Raising a lower bound with T1 and T2 operators, a few at a time: 8 electrons in 6 orbitals of difluorosilylene with its Si–F3 bond stretched to 1.85 Å, with one electron removed

Difluorosilylene (F₂Si, SMILES F[Si]F, with its heavy atoms numbered from the left), with its Si–F3 bond stretched from 1.62 to 1.85 Å. It lies in the xy plane. We keep 8 electrons in 6 localized RHF/6-31G orbitals, and freeze the other 24. Filled in the mean field: 1 = s(Si), 2 = p(F3), 3 = pz(F3), 4 = σ(Si–F3). Empty: 5 = pz(Si), 6 = p(Si).

Let a_p and b_p remove an up and a down electron from orbital p, and E_pq = a_p†a_q + b_p†b_q. Then H = Σ h_pq E_pq + ½ Σ (pq|rs) (E_pq E_rs − δ_qr E_ps) is defined by these rounded integrals, with h_pq = h_qp and (pq|rs) = (qp|rs) = (rs|pq). Any others are set to zero. That can drop small repulsion integrals, apart from their mean field, which we add to h. With that and the rounding, this H is only a model of the active space. Energies are in millihartree.
h11 = −2463, h22 = −4853, h33 = −4812, h44 = −5245, h55 = −2299, h66 = −2562, h12 = 23, h14 = −142, h16 = −334, h24 = 8, h26 = −198, h35 = 445, h46 = 640
(11|11) = 457, (11|22) = 231, (11|33) = 233, (11|44) = 280, (11|55) = 369, (11|66) = 363, (22|22) = 871, (22|33) = 775, (22|44) = 751, (22|55) = 265, (22|66) = 343, (33|33) = 847, (33|44) = 742, (33|55) = 273, (33|66) = 341, (44|44) = 893, (44|55) = 307, (44|66) = 399, (55|55) = 369, (55|66) = 327, (66|66) = 367
(13|13) = 2, (14|14) = 8, (15|15) = 73, (16|16) = 67, (23|23) = 42, (24|24) = 74, (25|25) = 2, (26|26) = 14, (34|34) = 74, (35|35) = 28, (36|36) = 10, (45|45) = 5, (46|46) = 70, (56|56) = 19
(11|14) = −3, (11|16) = −6, (11|24) = −6, (11|26) = −10, (11|35) = 22, (11|46) = 37, (22|12) = −2, (22|14) = 5, (22|16) = 54, (22|26) = 53, (22|35) = −104, (22|46) = −147, (33|14) = 6, (33|16) = 53, (33|26) = 45, (33|35) = −117, (33|46) = −143, (44|12) = −3, (44|14) = 15, (44|16) = 67, (44|26) = 38, (44|35) = −84, (44|46) = −152, (55|14) = 6, (55|16) = 4, (55|26) = −3, (55|35) = 15, (55|46) = 19, (66|14) = 6, (66|16) = 9, (66|24) = −11, (66|35) = −4, (66|46) = −3
(12|16) = −6, (13|15) = 11, (13|36) = 2, (13|45) = 2, (13|56) = 2, (14|16) = 17, (14|35) = 2, (14|46) = 6, (15|25) = 2, (15|34) = 10, (15|36) = 3, (15|45) = 4, (15|56) = 5, (16|24) = −6, (16|26) = 2, (16|35) = −6, (16|46) = −7, (23|25) = −8, (23|36) = 3, (23|56) = −2, (24|26) = −18, (24|46) = 3, (26|35) = −10, (26|46) = −17, (34|36) = −16, (34|45) = −7, (34|56) = 12, (35|46) = 35, (36|45) = 6, (36|56) = 2, (45|56) = 5

Here we take one electron away, and keep the same orbitals and geometry.

E₀ is the lowest energy of this finite-basis H for 7 electrons with total spin 1/2. ⟨H⟩ is linear in the moments γ_pq = ⟨E_pq⟩ and Γ(pq|rs) = ⟨E_pq E_rs⟩ − δ_qr γ_ps, the spin-free one- and two-electron reduced density matrices (RDMs). As H is real, we can take the state to be real, with γ_pq = γ_qp and Γ(pq|rs) = Γ(rs|pq) = Γ(qp|sr). Minimizing ⟨H⟩ over all values of the moments that meet a chosen set of necessary conditions is a semidefinite program, and gives a lower bound (the variational 2-RDM method, or bootstrap).

Our operators are the excitations E_pq, the triplet excitations M_pq = √6 b_p†a_q, the singlet pairs S_pq = b_q a_p + b_p a_q, the triplet pairs T_pq = √6 a_q a_p, the hole pairs S† and T†, and c_p = √2 a_p and c†. The square roots only clear fractions. Averaging a state over all directions of its spin leaves γ and Γ unchanged, so we always do so, for trial states too. Then γ and Γ determine the averages of our operators' products, through ⟨a_p†a_q⟩ = γ_pq/2, ⟨a_p†b_r†b_s a_q⟩ = [2Γ(pq|rs) + Γ(ps|rq)]/6 and ⟨a_p†a_r†a_s a_q⟩ = [Γ(pq|rs) − Γ(ps|rq)]/6, and the same with a and b exchanged.

The N-representability conditions that we impose are:
- Sum rules, two for the number of electrons and one for the total spin: Σ γ_pp = 7, Σ_r Γ(pq|rr) = 6γ_pq and Σ Γ(pq|qp) = −12.
- The square O†O has ⟨O†O⟩ ≥ 0 for every real combination O of the operators in a chosen basis, so that their moment matrix ⟨A†B⟩ is positive semidefinite. It has a block for each type of operator, and the constant 1 counts as type E. Complete blocks give the P (S, T), Q (S†, T†) and G (E, M) conditions.

For a cubic operator O, the three-body terms cancel in the anticommutator {O†, O} = O†O + OO†, which we take as its square. So ⟨{O†, O}⟩ ≥ 0 is one more condition on the same moments (Erdahl). Cubic operators in the basis get blocks of their own, with entries ⟨{A†, B}⟩. The blocks Ec and Ma hold the products E_pq c_r (spin 1/2) and M_pq a_r (spin 3/2), and if complete they give the T2 condition. Sc and Ta hold S_pq c_r (spin 1/2) and T_pq a_r (spin 3/2), and give T1. Not all are independent, as S_pq c_r + S_qr c_p + S_rp c_q = 0. As in the T2′ condition, block Ec can also take linear operators L′ and L″, through ⟨(O + L′)†(O + L′) + (O + L″)(O + L″)†⟩ ≥ 0. We still write this as ⟨{O†, O}⟩, counting L′ and L″ among O's terms and marking them, as in c1′ and c1″.

This H is small enough to diagonalize, so we do that first. To make a trial state, we take the main kets of the exact lowest state, and optimize and round their amplitudes. This trial state, which we don't normalize, gives an upper bound. In its kets, pq creates the singlet pair a_p†b_q† + a_q†b_p†, pp creates a_p†b_p†, and a lone p creates a_p†.
ψ = 500|22 33 44 1⟩ + 287|11 33 44 2⟩ − 124|11 22 33 4⟩ + 50|22 35 44 1⟩ − 34|33 44 55 2⟩ + 31|16 33 44 2⟩ − 30|11 35 44 2⟩ − 27|11 33 46 2⟩ + 23|15 22 44 3⟩ + 22|22 33 46 1⟩ − 20|22 33 66 1⟩ − 19|22 44 55 1⟩ − 19|33 44 66 2⟩ + 16|11 33 44 6⟩ − 16|26 33 44 1⟩ − 15|22 35 46 1⟩ − 14|22 33 44 6⟩ + 12|11 22 33 6⟩ + 11|22 35 44 6⟩ + 10|22 33 55 4⟩ − 8|24 33 66 1⟩ − 8|33 44 66 1⟩ + 7|26 35 44 1⟩ + 6|11 22 35 4⟩ + 6|11 24 33 6⟩ + 4|22 44 56 3⟩ − 4|22 44 66 1⟩ + 3|11 22 44 6⟩ + 3|15 22 36 4⟩ − 3|16 35 44 2⟩ + 3|22 46 55 1⟩ + 3|33 46 55 2⟩ + 2|11 35 46 2⟩ + 2|11 44 55 2⟩ − 2|16 22 34 5⟩ + 2|22 33 66 4⟩ + 2|22 35 66 1⟩ − 2|22 44 55 6⟩ − 2|33 44 55 6⟩ + 2|35 44 66 2⟩ + |11 22 35 6⟩ + |11 33 66 4⟩ − |11 35 44 6⟩ + |15 26 44 3⟩ + |24 35 66 1⟩ − |26 44 55 1⟩
Its energy is U ≈ −19553.337. The orbitals hold 1.27, 1.75, 1.98, 1.94, 0.03 and 0.03 electrons. By the gap we mean U minus the lower bound, and by a gain or loss a rise or fall of the lower bound. We also use E₀ to judge our progress and decide when to stop.

We start with every linear and quadratic operator in the basis. The bound is then −19557.80.

At each step we look for single operators or small groups that would rule out the current minimizer, and shortlist them, mainly by cheap estimates that use ψ. We try each candidate by solving again, and keep the one that raises the bound most per operator. Those that we show or work through are picked afterwards: the winner, and a sample that favours large gains and violations. Choices are made before rounding, and ties or very near ties are broken arbitrarily. Gains, losses and computed bounds follow from the rounded gaps, so a very small gain or loss shows as zero. Moments, matrix entries, weights and other diagnostics are each rounded from unrounded values, so they can disagree in the last digits, or show as zero when small. Numbers are computed in floating point unless they are called proved. Proved bounds are rounded outwards, and the windows between them come from the printed numbers. By the minimizer we mean the optimal moments, taken near their analytic centre if they aren't unique.

The dual solution is a certificate: it writes ⟨H⟩ as the bound plus nonnegative terms, such as weighted squares. A term's slack is its value in ψ, so the slacks add up to the gap and show where the bound, or ψ, falls short. In a tight certificate, an operator's square can therefore have a large weight only if the operator nearly annihilates ψ. A certificate's split into squares isn't unique, so squares that we quote in different places can come from different splits. If a square averages to −v at the minimizer, forcing it up to zero should raise the bound by about kv²/2, where k is its stiffness. A new operator often gains more than that, since it allows other squares too. One extra solve gives the stiffness of every square: 1/k = gᵀ(∇²Φ)⁻¹g, where g is the gradient of that average with respect to the independent moments, and Φ = −μ Σ log det is the interior-point solver's barrier, summed over the blocks and scalar inequalities, at the central path's point with μ = gap/200.

Step 1. The gap is 4.46. We try 13 candidates, and show 6.
Terms with most slack, taking at most one from each block: the square of S11† + 0.49 S46† − 0.34 S14† + 0.3 S44† + … with weight 33 has 0.5; the square of E46 + 0.86 E11 + 0.69 E55 + 0.48 E41 + … with weight 114 has 0.5; the square of M56 + 0.7 M65 + 0.64 M43 − 0.62 M15 + … with weight 11 has 0.42.
(a) The minimizer has Γ(55|55) = 0.028 (0.009 in ψ). For A = M53a5,
⟨{A†, A}⟩ = 3γ55 − Γ(33|55) − 2Γ(35|53) − 3Γ(55|55) = −0.028
So O = A has ⟨{O†, O}⟩ = −0.028, against 0.0094 in ψ.
Adding M53a5 would give the enlarged matrix the lowest eigenvalue −0.028, whose eigenvector's square has stiffness 1000, which suggests a gain of 0.39. It gains 0.31.
(b) The minimizer has γ11 = 1.306 (1.274 in ψ). For A = T14a6, B = T13a5 and C = T12a6,
⟨{A†, A}⟩ = 6 − 3γ11 − 3γ44 − 3γ66 + Γ(11|44) + Γ(11|66) − Γ(14|41) − Γ(16|61) + Γ(44|66) − Γ(46|64) = 0.001
⟨{A†, B}⟩ = Γ(34|56) − Γ(36|54) = −0.004, ⟨{B†, B}⟩ = 6 − 3γ11 − 3γ33 − 3γ55 + Γ(11|33) + Γ(11|55) − Γ(13|31) − Γ(15|51) + Γ(33|55) − Γ(35|53) = 0.003
⟨{A†, C}⟩ = −3γ24 + Γ(11|24) − Γ(12|41) + Γ(24|66) − Γ(26|64) = 0.012, ⟨{B†, C}⟩ = Γ(23|65) − Γ(25|63) = 0.001, ⟨{C†, C}⟩ = 6 − 3γ11 − 3γ22 − 3γ66 + Γ(11|22) + Γ(11|66) − Γ(12|21) − Γ(16|61) + Γ(22|66) − Γ(26|62) = 0.024
So O = A + 0.5B − 0.4C has ⟨{O†, O}⟩ = −0.0084, against 0.0049 in ψ.
Adding T12a6, T13a5 and T14a6 would give eigenvalue −0.0059 and stiffness 2500, so we expect 0.04. They gain 0.07, though none of them helps alone.
(c) The minimizer has γ11 = 1.306 (1.274 in ψ). For A = S11c5, B = S55c3 and C = S11c3,
⟨{A†, A}⟩ = 8 − 8γ11 − 4γ55 + 4Γ(11|11) + 4Γ(11|55) = −0.006
⟨{A†, B}⟩ = −4Γ(13|15) = 0.005, ⟨{B†, B}⟩ = 8 − 4γ33 − 8γ55 + 4Γ(33|55) + 4Γ(55|55) = 0.16
⟨{A†, C}⟩ = −4γ35 + 4Γ(11|35) = −0.22, ⟨{B†, C}⟩ = 4Γ(15|15) = −0.47, ⟨{C†, C}⟩ = 8 − 8γ11 − 4γ33 + 4Γ(11|11) + 4Γ(11|33) = 2.44
So O = A + 0.3B + 0.2C has ⟨{O†, O}⟩ = −0.035, against 0.029 in ψ.
Adding S11c3, S11c5 and S55c3 would give eigenvalue −0.037 and stiffness 430, so we expect 0.29. They gain 0.38, and separately they gain 0.00, 0.01 and 0.00.
Gains from other candidates: S11c3 and S11c5 → 0.23; S11c3, S11c5 and S46c5 → 0.52; S33c5 → 0.00.
We keep M53a5, which takes two electrons from pz(F3) and pz(Si) and puts one into pz(Si).

Step 2. The gap is 4.15. We try 30 candidates, and show 4.
Gains from some candidates: M11a5 → 0.13; M61a6, M62a6 and M64a6 → 0.35; S33c5 → 0.02; T12a6 and T14a6 → 0.13.
A larger group can help where its members can't. So when progress is slow, we may also add many of a block's operators at once, and repeatedly drop those that the certificate needs least. Of the groups along the way that are small enough for one step (never over 14) and keep over 15% of the gain that the pruning starts with, we take the one that gains most per operator. Blocks that are hardly violated or lack fewer than four operators are left out. A dash means that the operators added gain too little to be worth pruning, or that pruning left no such group. In blocks Ec, Ma and Sc the pruning starts from only 64 of the missing operators.
block | lowest eigenvalue if complete | missing operators | gain from all | group left by pruning | its gain | per operator
Ec | −0.047 | 228 | 3.92 | E11c1, E11c6, E15c5, E22c6, E33c1, E41c1, E44c6, E55c1, E61c1, E65c5, c1′, c6′, c1″, c6″ | 0.26 | 0.019
Ma | −0.034 | 89 | 2.20 | M14a5, M61a6, M62a6, M64a6 | 0.46 | 0.12
Sc | −0.060 | 90 | 2.73 | S11c4, S11c6, S55c1, S55c4, S55c6 | 0.47 | 0.094
Ta | −0.014 | 20 | 0.28 | – | – | –
We keep M11a5, which takes two electrons from s(Si) and pz(Si) and puts one into s(Si).

Step 3. The gap is 4.02. We try 30 candidates, and show 7.
The minimizer has Γ(66|66) = 0.014 (0.005 in ψ) and Γ(16|61) = 0.006 (−0.003 in ψ; coefficient 67 in ⟨H⟩, counting every term with this moment). For A = M61a6 and B = M64a6,
⟨{A†, A}⟩ = 3γ66 − Γ(11|66) − 2Γ(16|61) − 3Γ(66|66) = 0.018
⟨{A†, B}⟩ = −Γ(14|66) − 2Γ(16|64) = 0.031, ⟨{B†, B}⟩ = 3γ66 − Γ(44|66) − 2Γ(46|64) − 3Γ(66|66) = 0.021
So O = A − 0.9B has ⟨{O†, O}⟩ = −0.021, against 0.026 in ψ.
Adding M61a6 and M64a6 would give eigenvalue −0.012 and stiffness 1400, so we expect 0.10. They gain 0.12, though neither helps alone.
Other candidates:
add | lowest eigenvector of the enlarged matrix | eigenvalue −v | eigenvector's square in ψ | k | kv²/2 | gain
M61a6, M62a6, M64a6 | 0.7 M61a6 − 0.6 M64a6 + 0.4 M62a6 | −0.024 | 0.0049 | 1200 | 0.35 | 0.41
S11c3, S11c5, S46c5 | S11c5 + 0.2 S46c5 + 0.08 S11c3 | −0.021 | 0.0075 | 910 | 0.20 | 0.27
S11c3, S11c5, S55c3 | 0.9 S11c5 + 0.5 S55c3 + 0.2 S11c3 | −0.033 | 0.014 | 320 | 0.17 | 0.24
S33c5 | S33c5 | −0.015 | 0.029 | 190 | 0.02 | 0.02
T12a6, T14a6 | 0.9 T14a6 − 0.5 T12a6 | −0.014 | 0.0056 | 2400 | 0.24 | 0.23
T14a6 | T14a6 | −0.0082 | 0.0075 | 2900 | 0.10 | 0.10
We keep M61a6, M62a6 and M64a6. The new certificate has M62a6 in the square of M64a6 − 0.83 M61a6 − 0.52 M62a6, with weight 18.

Step 4. The gap is 3.61. We try 31 candidates, and show 6.
Slack in each block or other part of the certificate, leaving out any that rounds to zero: E 1.10, M 0.58, S 0.72, S† 0.66, T† 0.24, Ma 0.31.
The minimizer has γ11 = 1.299 (1.274 in ψ). For A = S11c6 and B = S16c4,
⟨{A†, A}⟩ = 8 − 8γ11 − 4γ66 + 4Γ(11|11) + 4Γ(11|66) = 0.018
⟨{A†, B}⟩ = 2γ14 − 2Γ(11|14) + 2Γ(16|64) = −0.041, ⟨{B†, B}⟩ = 4 − 2γ11 − 2γ44 − 2γ66 + Γ(11|44) + 2Γ(11|66) + 2Γ(16|61) + Γ(44|66) = 0.042
So O = A + 0.8B has ⟨{O†, O}⟩ = −0.021, against 0.039 in ψ.
Adding S11c6 and S16c4 would give eigenvalue −0.013 and stiffness 730, so we expect 0.06. They gain 0.06, though neither helps alone.
Other candidates:
add | eigenvector | −v | in ψ | k | kv²/2 | gain
M41a6 | 0.7 M64a6 − 0.5 M61a6 − 0.4 M62a6 − 0.03 M41a6 | −0.0018 | 0.0041 | 28000 | 0.05 | 0.06
M62a4 | 0.8 M64a6 − 0.5 M61a6 − 0.4 M62a6 − 0.019 M62a4 | −0.0015 | 0.0045 | 28000 | 0.03 | 0.05
S11c3, S11c5, S55c3 | 0.8 S11c5 + 0.6 S55c3 + 0.2 S11c3 | −0.042 | 0.014 | 290 | 0.26 | 0.34
S33c5 | S33c5 | −0.022 | 0.029 | 230 | 0.06 | 0.05
T12a6, T14a6 | 0.8 T14a6 − 0.6 T12a6 | −0.0087 | 0.0070 | 1500 | 0.06 | 0.08
We keep S11c3, S11c5 and S55c3. To see why S11c5 and S11c3 go together, note that S11c5|11 35 44 2⟩ = S11c3|11 33 44 2⟩. These kets have amplitudes −30 and 287 in ψ, so they cancel in S11c5 + 0.1 S11c3. Its square averages to 0.016 in ψ, against 0.035 for S11c5 alone. The new certificate has S11c3 in the square of S11c5 + 0.42 S55c3 + 0.16 S11c3, with weight 13, and its cross terms with S11c3 supply 16 of the coefficient 44 of Γ(11|35) in ⟨H⟩.

Step 5. The gap is 3.27. We try 31 candidates, and show 8.
(a) The minimizer has γ11 = 1.305 (1.274 in ψ). For A = S11c5, B = S11c3 and C = S66c5,
⟨{A†, A}⟩ = 8 − 8γ11 − 4γ55 + 4Γ(11|11) + 4Γ(11|55) = 0.0259
⟨{A†, B}⟩ = −4γ35 + 4Γ(11|35) = −0.220, ⟨{B†, B}⟩ = 8 − 8γ11 − 4γ33 + 4Γ(11|11) + 4Γ(11|33) = 2.46
⟨{A†, C}⟩ = 4Γ(16|16) = −0.265, ⟨{B†, C}⟩ = 0, ⟨{C†, C}⟩ = 8 − 4γ55 − 8γ66 + 4Γ(55|66) + 4Γ(66|66) = 7.70
So O = A + 0.1B + 0.03C has ⟨{O†, O}⟩ = −0.0025, against 0.016 in ψ.
Adding S66c5 would give eigenvalue −0.0078 and stiffness 6700, so we expect 0.20. It gains 0.13.
(b) The minimizer has Γ(66|66) = 0.011 (0.005 in ψ). For A = M64a6, B = M61a6, C = M62a6 and D = M41a6,
⟨{A†, A}⟩ = 3γ66 − Γ(44|66) − 2Γ(46|64) − 3Γ(66|66) = 0.0328
⟨{A†, B}⟩ = −Γ(14|66) − 2Γ(16|64) = 0.0284, ⟨{B†, B}⟩ = 3γ66 − Γ(11|66) − 2Γ(16|61) − 3Γ(66|66) = 0.0405
⟨{A†, C}⟩ = −Γ(24|66) − 2Γ(26|64) = 0.0169, ⟨{B†, C}⟩ = −Γ(12|66) − 2Γ(16|62) = −0.0109, ⟨{C†, C}⟩ = 3γ66 − Γ(22|66) − 2Γ(26|62) − 3Γ(66|66) = 0.0495
⟨{A†, D}⟩ = −3Γ(14|64) = 0.064, ⟨{B†, D}⟩ = 3γ46 − 2Γ(11|46) − Γ(14|61) − 3Γ(46|66) = 0.075, ⟨{C†, D}⟩ = −2Γ(12|64) − Γ(14|62) = −0.142, ⟨{D†, D}⟩ = 3γ44 − 2Γ(11|44) + Γ(11|66) − Γ(14|41) − Γ(16|61) − 2Γ(44|66) − Γ(46|64) = 2.01
So O = A − 0.7B − 0.6C − 0.05D has ⟨{O†, O}⟩ = −0.0034, against 0.0081 in ψ.
Adding M41a6 would give eigenvalue −0.0019 and stiffness 30000, so we expect 0.05. It gains 0.06.
(c) The minimizer has Γ(33|33) = 1.91 (1.96 in ψ). For A = S33c5,
⟨{A†, A}⟩ = 8 − 8γ33 − 4γ55 + 4Γ(33|33) + 4Γ(33|55) = −0.007
So O = A has ⟨{O†, O}⟩ = −0.0070, against 0.029 in ψ.
Adding S33c5 would give eigenvalue −0.010 and stiffness 310, so we expect 0.02. It gains 0.02.
Gains from other candidates: M61a2 → 0.01; M62a4 → 0.04; S14c5 and S46c5 → 0.27; S45c1 → 0.02; S66c3 → 0.04.
We keep S14c5 and S46c5. The new certificate has S46c5 in the square of S11c5 − 0.37 S14c5 + 0.27 S46c5 + 0.26 S55c3 + …, with weight 23.

Step 6. The gap is 3.00. We try 32 candidates, and show 9.
Terms with most slack: the square of E46 + 0.64 E11 + 0.53 E55 − 0.46 + … with weight 184 has 0.33; the square of S16 + 0.79 S55 + 0.36 S66 − 0.22 S26 + … with weight 40 has 0.27.
The minimizer has γ11 = 1.306 (1.274 in ψ). For A = S11c5, B = S46c5, C = S11c3 and D = S66c5,
⟨{A†, A}⟩ = 8 − 8γ11 − 4γ55 + 4Γ(11|11) + 4Γ(11|55) = 0.0307
⟨{A†, B}⟩ = 4Γ(14|16) = −0.0274, ⟨{B†, B}⟩ = 4 − 2γ44 − 2γ55 − 2γ66 + Γ(44|55) + 2Γ(44|66) + 2Γ(46|64) + Γ(55|66) = 0.132
⟨{A†, C}⟩ = −4γ35 + 4Γ(11|35) = −0.223, ⟨{B†, C}⟩ = 0, ⟨{C†, C}⟩ = 8 − 8γ11 − 4γ33 + 4Γ(11|11) + 4Γ(11|33) = 2.46
⟨{A†, D}⟩ = 4Γ(16|16) = −0.272, ⟨{B†, D}⟩ = −4γ46 + 2Γ(46|55) + 4Γ(46|66) = 0.02, ⟨{C†, D}⟩ = 0, ⟨{D†, D}⟩ = 8 − 4γ55 − 8γ66 + 4Γ(55|66) + 4Γ(66|66) = 7.70
So O = A + 0.2B + 0.1C + 0.03D has ⟨{O†, O}⟩ = −0.0041, against 0.0072 in ψ.
Adding S66c5 would give eigenvalue −0.0064 and stiffness 10000, so we expect 0.20. It gains 0.18.
Gains from other candidates: M41a6 → 0.05; M61a2 → 0.02; M61a4 → 0.04; S12c5 → 0.06; S15c2, S25c1 and S26c5 → 0.11; S25c1 and S36c1 → 0.07; S25c4 → 0.02; S26c5 → 0.05.
We keep S66c5, which takes three electrons from pz(Si) and p(Si).

Step 7. The gap is 2.824. We try 48 candidates, and show 4.
Gains from some candidates: M41a6 → 0.045; S12c5 → 0.025; S12c5, S36c1 and S66c3 → 0.097; S66c3 → 0.052.
We again add many operators at once and prune them. In blocks Ec, Ma and Sc the pruning starts from only 64 of the missing operators.
block | lowest eigenvalue if complete | missing operators | gain from all | group left by pruning | its gain | per operator
Ec | −0.023 | 228 | 2.593 | – | – | –
Ma | −0.018 | 85 | 1.112 | M11a3, M12a3, M13a4, M41a3, M41a5, M42a3, M43a4, M44a5, M51a6, M52a6, M54a6, M62a5, M64a5, M65a6 | 0.335 | 0.024
Sc | −0.030 | 84 | 1.413 | S11c2, S11c6, S15c3, S16c4, S35c4, S44c1, S55c1, S55c4, S55c6, S66c1, S66c4 | 0.320 | 0.029
Ta | −0.0058 | 20 | 0.071 | – | – | –
We keep S66c3, which takes three electrons from pz(F3) and p(Si).

Step 8. The gap is 2.772. We try 48 candidates, and show 9.
(a) The minimizer has Γ(66|66) = 0.011 (0.005 in ψ). For A = M64a6, B = M61a6, C = M62a6 and D = M41a6,
⟨{A†, A}⟩ = 3γ66 − Γ(44|66) − 2Γ(46|64) − 3Γ(66|66) = 0.0310
⟨{A†, B}⟩ = −Γ(14|66) − 2Γ(16|64) = 0.0275, ⟨{B†, B}⟩ = 3γ66 − Γ(11|66) − 2Γ(16|61) − 3Γ(66|66) = 0.0394
⟨{A†, C}⟩ = −Γ(24|66) − 2Γ(26|64) = 0.0168, ⟨{B†, C}⟩ = −Γ(12|66) − 2Γ(16|62) = −0.0095, ⟨{C†, C}⟩ = 3γ66 − Γ(22|66) − 2Γ(26|62) − 3Γ(66|66) = 0.0490
⟨{A†, D}⟩ = −3Γ(14|64) = 0.061, ⟨{B†, D}⟩ = 3γ46 − 2Γ(11|46) − Γ(14|61) − 3Γ(46|66) = 0.076, ⟨{C†, D}⟩ = −2Γ(12|64) − Γ(14|62) = −0.142, ⟨{D†, D}⟩ = 3γ44 − 2Γ(11|44) + Γ(11|66) − Γ(14|41) − Γ(16|61) − 2Γ(44|66) − Γ(46|64) = 2.03
So O = A − 0.7B − 0.6C − 0.04D has ⟨{O†, O}⟩ = −0.0029, against 0.0077 in ψ.
Adding M41a6 would give eigenvalue −0.0017 and stiffness 27000, so we expect 0.039. It gains 0.043.
(b) The minimizer has γ11 = 1.298 (1.274 in ψ). For A = T14a6, B = T12a6 and C = T13a5,
⟨{A†, A}⟩ = 6 − 3γ11 − 3γ44 − 3γ66 + Γ(11|44) + Γ(11|66) − Γ(14|41) − Γ(16|61) + Γ(44|66) − Γ(46|64) = 0.0022
⟨{A†, B}⟩ = −3γ24 + Γ(11|24) − Γ(12|41) + Γ(24|66) − Γ(26|64) = 0.0110, ⟨{B†, B}⟩ = 6 − 3γ11 − 3γ22 − 3γ66 + Γ(11|22) + Γ(11|66) − Γ(12|21) − Γ(16|61) + Γ(22|66) − Γ(26|62) = 0.020
⟨{A†, C}⟩ = Γ(34|56) − Γ(36|54) = −0.0020, ⟨{B†, C}⟩ = Γ(23|65) − Γ(25|63) = 0.002, ⟨{C†, C}⟩ = 6 − 3γ11 − 3γ33 − 3γ55 + Γ(11|33) + Γ(11|55) − Γ(13|31) − Γ(15|51) + Γ(33|55) − Γ(35|53) = 0.005
So O = A − 0.5B + 0.4C has ⟨{O†, O}⟩ = −0.0054, against 0.0061 in ψ.
Adding T12a6, T13a5 and T14a6 would give eigenvalue −0.0039 and stiffness 2200, so we expect 0.017. They gain 0.019, though none of them helps alone.
Gains from other candidates: M42a6 → 0.029; M43a4, M51a6 and M62a5 → 0.011; M51a6, M61a5 and M64a5 → 0.015; M61a5, M62a5 and M64a5 → 0.014; S12c5 → 0.031; S12c5, S25c1 and S36c1 → 0.051; S26c5 → 0.007.
We keep M41a6, which takes two electrons from s(Si) and p(Si) and puts one into σ(Si–F3). The new certificate has M41a6 in the square of M64a6 − 0.74 M61a6 − 0.56 M62a6 − 0.04 M41a6, with weight 16, and its cross terms with M41a6 supply 3.9 of the coefficient 12 of Γ(14|64) in ⟨H⟩.

Step 9. The gap is 2.729. We try 48 candidates, and show 6.
add | eigenvector | −v | in ψ | k | kv²/2 | gain
M14a6 | 0.7 M64a6 − 0.5 M62a6 − 0.4 M61a6 − 0.1 M14a6 + … | −0.0024 | 0.0044 | 19000 | 0.055 | 0.064
S12c5 | 0.7 S11c5 + 0.5 S12c5 + 0.4 S55c3 − 0.2 S14c5 + … | −0.0053 | 0.0076 | 710 | 0.010 | 0.027
S12c5, S16c3, S36c1 | 0.6 S11c5 + 0.5 S12c5 − 0.3 S14c5 + 0.3 S55c3 + … | −0.0079 | 0.0050 | 750 | 0.023 | 0.056
S12c5, S25c1, S36c1 | 0.6 S11c5 + 0.4 S12c5 + 0.4 S55c3 − 0.3 S25c1 + … | −0.0083 | 0.0078 | 510 | 0.018 | 0.047
S16c5 | 0.8 S11c5 + 0.5 S46c5 − 0.2 S14c5 + 0.09 S16c5 + … | −0.0021 | 0.0073 | 5600 | 0.012 | 0.023
T12a6, T13a5, T14a6 | 0.9 T14a6 − 0.4 T12a6 + 0.3 T13a5 | −0.0037 | 0.0043 | 2200 | 0.015 | 0.018
We keep M14a6, which takes two electrons from σ(Si–F3) and p(Si) and puts one into s(Si). Since M14a6 takes an electron from the nearly empty p(Si), and its adjoint puts an electron into the nearly full σ(Si–F3), both nearly annihilate ψ, and its square averages to only 0.14 there. The new certificate has M14a6 in the square of M64a6 − 0.63 M62a6 − 0.62 M61a6 − 0.15 M14a6 + …, with weight 19, and its cross terms with M14a6 supply 5.8 of the coefficient 12 of Γ(14|46) in ⟨H⟩.

Step 10. The gap is 2.665. We try 48 candidates, and show 9.
Slack by part: E 0.82, M 0.34, S 0.56, S† 0.18, T† 0.28, Ma 0.27, Sc 0.22.
add | eigenvector | −v | in ψ | k | kv²/2 | gain
M44a6 | 0.7 M64a6 − 0.4 M61a6 − 0.4 M44a6 − 0.4 M62a6 + … | −0.0014 | 0.0033 | 31000 | 0.030 | 0.046
M51a6 | M53a5 + 0.07 M51a6 − 0.05 M11a5 | −0.00033 | 0.0052 | 34000 | 0.002 | 0.008
M61a4 | 0.8 M64a6 − 0.4 M62a6 − 0.4 M61a6 + 0.017 M61a4 + … | −0.00085 | 0.0041 | 51000 | 0.018 | 0.026
M62a4 | 0.8 M64a6 − 0.4 M62a6 − 0.4 M61a6 − 0.015 M62a4 + … | −0.0010 | 0.0036 | 35000 | 0.018 | 0.028
S12c5 | 0.7 S11c5 + 0.5 S12c5 + 0.4 S55c3 − 0.2 S14c5 + … | −0.0041 | 0.0072 | 750 | 0.006 | 0.019
S12c5, S16c3 | 0.6 S11c5 + 0.5 S12c5 − 0.3 S14c5 + 0.3 S55c3 + … | −0.0062 | 0.0052 | 800 | 0.015 | 0.043
S16c5 | 0.8 S11c5 + 0.5 S46c5 − 0.2 S14c5 + 0.1 S16c5 + … | −0.0025 | 0.0064 | 5300 | 0.017 | 0.029
S36c1 | 0.9 S11c5 − 0.3 S14c5 + 0.2 S46c5 − 0.2 S36c1 + … | −0.0011 | 0.0063 | 8800 | 0.005 | 0.016
T12a6, T13a5, T14a6 | 0.8 T14a6 − 0.4 T12a6 + 0.4 T13a5 | −0.0031 | 0.0040 | 2300 | 0.011 | 0.014
We keep M44a6, which takes two electrons from σ(Si–F3) and p(Si) and puts one into σ(Si–F3). The new certificate has M44a6 in the square of M64a6 − 0.65 M61a6 − 0.56 M62a6 − 0.55 M44a6 − 0.17 M41a6 − 0.14 M14a6, with weight 22, and its cross terms with M44a6 supply −7.6 of the coefficient −14 of Γ(16|64) in ⟨H⟩.

Step 11. The gap is 2.619. We try 48 candidates, and show 7.
add | eigenvector | −v | in ψ | k | kv²/2 | gain
M11a3, M21a3, M65a6 | M53a5 − 0.09 M21a3 + 0.07 M65a6 + 0.06 M11a3 + … | −0.0014 | 0.0044 | 29000 | 0.028 | 0.036
M11a3, M41a3 | M53a5 + 0.1 M41a3 − 0.05 M11a5 + 0.03 M11a3 | −0.00061 | 0.0048 | 35000 | 0.007 | 0.015
M15a6 | M53a5 − 0.06 M11a5 + 0.018 M15a6 | −0.0012 | 0.0052 | 23000 | 0.017 | 0.027
S12c5 | 0.7 S11c5 + 0.5 S12c5 + 0.4 S55c3 − 0.3 S14c5 + … | −0.0042 | 0.0072 | 680 | 0.006 | 0.018
S12c5, S25c1, S36c1 | 0.6 S11c5 + 0.4 S55c3 + 0.4 S12c5 − 0.3 S14c5 + … | −0.0074 | 0.0074 | 500 | 0.014 | 0.040
S16c3 | 0.8 S11c5 − 0.4 S14c5 + 0.3 S16c3 + 0.2 S55c3 + … | −0.0018 | 0.0058 | 7700 | 0.012 | 0.031
T12a6, T13a5, T14a6 | 0.8 T14a6 + 0.4 T13a5 − 0.4 T12a6 | −0.0025 | 0.0036 | 2500 | 0.008 | 0.010
We keep S16c3, which takes three electrons from s(Si), pz(F3) and p(Si). Since S16c3 takes an electron from the nearly empty p(Si), and its adjoint puts an electron into the nearly full pz(F3), both nearly annihilate ψ, and its square averages to only 0.069 there. The new certificate has S16c3 in the square of S11c5 − 0.33 S14c5 + 0.22 S55c3 + 0.17 S16c3 + …, with weight 27, and its cross terms with S16c3 supply 7.8 of the coefficient 10 of Γ(15|65) in ⟨H⟩.

Step 12. The gap is 2.588. We try 48 candidates, and show 6.
add | eigenvector | −v | in ψ | k | kv²/2 | gain
M15a6 | M53a5 − 0.06 M11a5 + 0.018 M15a6 | −0.0012 | 0.0052 | 23000 | 0.017 | 0.027
M51a6, M62a5, M64a5 | M53a5 + 0.07 M51a6 − 0.06 M11a5 + 0.04 M62a5 + … | −0.00067 | 0.0053 | 29000 | 0.007 | 0.015
S12c5 | 0.6 S11c5 + 0.6 S12c5 + 0.4 S55c3 − 0.3 S14c5 + … | −0.0042 | 0.0056 | 660 | 0.006 | 0.015
S16c5 | 0.8 S11c5 + 0.5 S46c5 − 0.3 S14c5 + 0.1 S16c5 + … | −0.0034 | 0.0061 | 4500 | 0.026 | 0.039
S25c6 | 0.9 S11c5 − 0.4 S14c5 + 0.2 S16c3 − 0.05 S25c6 + … | −0.00066 | 0.0058 | 33000 | 0.007 | 0.017
T12a6, T13a5, T14a6 | 0.8 T14a6 + 0.4 T13a5 − 0.4 T12a6 | −0.0031 | 0.0036 | 2600 | 0.012 | 0.020
We keep S16c5, which takes three electrons from s(Si), pz(Si) and p(Si).

At step 11 we also tried adding many operators at once and pruning them, but got no better small group. With 17 operators added, the bound is −19555.886 and the gap is 2.549. We stop here, after trying one more step and undoing it, because its best candidate, S11c2, S11c6, S12c5, S13c5, S15c3, S16c4, S33c1, S35c4, S44c1, S55c1, S55c4, S55c6, S66c1 and S66c4, found by adding many operators at once and pruning them, would gain 0.428, which is only 0.031 per operator.

To judge what completing one block would gain, we can add up kv²/2 over the negative eigenvectors that it would have at the last minimizer:
block | lowest eigenvalue | Σ kv²/2 | gain
Ec | −0.025 | 3.7 | 2.318
Ma | −0.016 | 0.91 | 0.861
Sc | −0.029 | 0.70 | 1.163
Ta | −0.0045 | 0.039 | 0.062
Completing every cubic block would leave a gap of 0.216.

To see which of the first 11 choices still matter, we take each out of the final basis in turn:
operators | gain when added | loss if removed now
M53a5 | 0.31 | 0.384
M11a5 | 0.13 | 0.154
M61a6, M62a6, M64a6 | 0.41 | 0.421
S11c3, S11c5, S55c3 | 0.34 | 0.87
S14c5, S46c5 | 0.27 | 0.267
S66c5 | 0.18 | 0.175
S66c3 | 0.052 | 0.025
M41a6 | 0.043 | 0.062
M14a6 | 0.064 | 0.075
M44a6 | 0.046 | 0.033
S16c3 | 0.031 | 0.054

A cheaper search takes the candidate with the highest score per operator at each step, without trying the others. Let −v be the lowest eigenvalue that the candidate's block would have at the minimizer, and s the average in ψ of that eigenvector's square. To offset the factors √6, we divide the violations in blocks Ma and Ta by 1.5 before comparing them. From the same start, each score picks up to 13 operators, and stops sooner if it finds no candidate that fits. These are its picks, and the gap after each:
By the violation v: M53a5 → 4.15; S33c5 → 4.13; S11c3, S11c5 and S55c3 → 3.86; S46c5 → 3.55; S12c5 → 3.46; S14c5 → 3.27; S66c5 → 3.08; T12a6 and T14a6 → 3.00; M11a5 → 2.896; S26c3 → 2.882.
By the relative violation v/(v + s): M53a5 → 4.15; M11a5 → 4.02; T14a6 → 3.92; T12a6 → 3.79; T13a5 → 3.74; M61a6, M62a6 and M64a6 → 3.51; M41a6 → 3.46; M44a6 → 3.39; M14a6 → 3.34; S33c5 → 3.32; T35a6 → 3.31.
By their product v²/(v + s): M53a5 → 4.15; S11c3, S11c5 and S55c3 → 3.88; S46c5 → 3.60; S12c5 and S14c5 → 3.29; S66c5 → 3.09; T12a6 and T14a6 → 3.00; M11a5 → 2.897; S66c3 → 2.838; S16c3 → 2.797.
By the estimate kv²/2, capped at gap × v/(v + s): M53a5 → 4.15; M11a5 → 4.02; M61a6, M62a6 and M64a6 → 3.61; S11c3, S11c5 and S55c3 → 3.27; S66c5 → 3.14; S66c3 → 3.05; S14c5 and S46c5 → 2.772; M41a6 → 2.729.
The search above left 2.729 after 13 operators.

The sum-of-squares certificate for the conditions that we chose, rounded to rational numbers and verified in exact arithmetic, proves E₀ ≥ −19555.886. These are some of its main squares:
weight | operator | slack
299 | E46 + 0.45 E11 + 0.37 E55 − 0.37 + … | 0.25
100 | T46† − 0.44 T14† + 0.19 T16† − 0.17 T24† + … | 0.23
81 | E35 + 0.55 E11 + 0.47 E66 − 0.88 + … | 0.08
27 | S11c5 − 0.35 S14c5 + 0.31 S46c5 + 0.23 S16c3 + … | 0.20
26 | M53a5 − 0.05 M11a5 | 0.13
23 | M64a6 − 0.64 M61a6 − 0.58 M62a6 − 0.45 M44a6 + … | 0.15

With the trial state, we have proved −19555.886 ≤ E₀ ≤ −19553.336, a window of 2.550. Our earlier diagonalization gave E₀ ≈ −19553.445, so the lower bound is off by 2.441 and the upper by 0.109.